Entropy of a five-state model with exclusions on the square lattice

Each site of the infinite square lattice is in one of the states a, b, c, d, e. Nearest neighbours may not form the pairs ae, bc, bd, cc, dd or de, in either order. All allowed configurations have weight 1. Bound κ = lim Z^(1/N), where Z sums these weights on a rectangle of N sites with free boundaries. The entropy per site is ln κ.

Bounds are rounded outwards (lower ones down, upper ones up), and the gaps between them come from the printed numbers.

Let λₙ and μₙ be the growth factors of Z per row on an open strip and on a cylinder, with rows of n sites. Building Z column by column instead uses a matrix S that is symmetric, because the weights are mirror symmetric. Rayleigh's principle for S, with half of a strip as trial vector, gives κ^(n−m) ≥ λₙ/λₘ for odd m < n, and tr Sⁿ gives κⁿ ≤ μₙ for even n (Calkin–Wilf).

Each growth factor is the top eigenvalue of a transfer matrix T. Rows equivalent under spatial symmetry form one class. Entry (i, j) sums the weights of all rows of class j that can follow one of class i. Rows that are forbidden, or that nothing can follow, are left out.

Strip of 1, on a, b, c, d, e: T = [1 1 1 1 0; 1 1 0 0 1; 1 0 0 1 1; 1 0 1 0 0; 0 1 1 0 1] has the characteristic factor x³ − 3x² − x + 2, so λ₁ ≈ 3.1149.
Strip of 2, on aa, ab, ac, ad, bb, be, cd, ce, ee: T = [1 2 2 2 1 0 2 0 0; 1 2 1 1 1 1 0 1 0; 1 1 1 2 0 1 1 1 0; 1 1 2 1 0 0 1 0 0; 1 2 0 0 1 2 0 0 1; 0 1 1 0 1 2 0 1 1; 1 0 1 1 0 0 1 1 0; 0 1 1 0 0 1 1 1 1; 0 0 0 0 1 2 0 2 1] maps (40, 33, 31, 25, 29, 26, 19, 21, 20) to (285, 238, 220, 179, 207, 186, 136, 150, 143), so 220/31 ≤ λ₂ ≤ 238/33. Numerically, λ₂ ≈ 7.1502. Closing it changes nothing, so μ₂ = λ₂.
Cylinder of 3, on aaa, aab, aac, aad, abb, acd, bbb, bbe, bee, cee, eee: T = [1 3 3 3 3 6 1 0 0 0 0; 1 3 2 2 3 2 1 1 0 0 0; 1 2 2 3 1 4 0 1 0 0 0; 1 2 3 2 1 4 0 0 0 0 0; 1 3 1 1 3 0 1 2 1 1 0; 1 1 2 2 0 3 0 0 0 0 0; 1 3 0 0 3 0 1 3 3 0 1; 0 1 1 0 2 0 1 3 3 1 1; 0 0 0 0 1 0 1 3 3 2 1; 0 0 0 0 1 0 0 1 2 2 1; 0 0 0 0 0 0 1 3 3 3 1] maps (47, 38, 33, 31, 34, 21, 34, 25, 18, 10, 16) to (615, 492, 425, 402, 439, 276, 442, 328, 233, 131, 209), so 425/33 ≤ μ₃ ≤ 276/21. Numerically, μ₃ ≈ 12.990.

Each eigenvalue lies between a Rayleigh quotient and the largest ratio (Tv)ᵢ/vᵢ of a positive vector (Collatz–Wielandt), and what follows uses those enclosures unrounded, or the exact values. The table takes the best m, and gives the least gap so far in ln κ over the entropy, Δ ≈ 0.861 per site. The time at n = 5 includes finding μ₅.
n | m | κ ≥ | κ ≤ | gap/Δ | time
2 | 1 | 2.2954 | 2.6740 | 18% | <0.01 s
3 | 1 | 2.3201 | – | 16% | <0.01 s
4 | 3 | 2.3549 | 2.4009 | 2.2% | 0.01 s
5 | 3 | 2.3572 | – | 2.1% | 0.05 s
6 | 5 | 2.3614 | 2.3716 | 0.50% | 0.5 s
7 | 5 | 2.3619 | – | 0.48% | 0.7 s
8 | 7 | 2.3631 | 2.3660 | 0.14% | 16 s

Parity matters here: μ₃^(1/3) = 2.351 is below κ. The trial vector may also weight the states a, b, c, d, e along each side of the strip: (6, 5, 5, 4, 3) lifts √(λ₃/λ₁) from 2.3201 to 2.3607, and (5, 4, 4, 3, 3) lifts √(λ₅/λ₃) from 2.3572 to 2.3638.

Altogether 2.3638 ≤ κ ≤ 2.3660, so 0.86027 ≤ ln κ ≤ 0.86121. With activities exp(∓0.1) for state a, μ₈ gives κ ≤ 2.2600 and κ ≤ 2.4971. By convexity, with κ ≥ 2.3638, its share ρ of the sites obeys 0.449 ≤ ρ ≤ 0.549.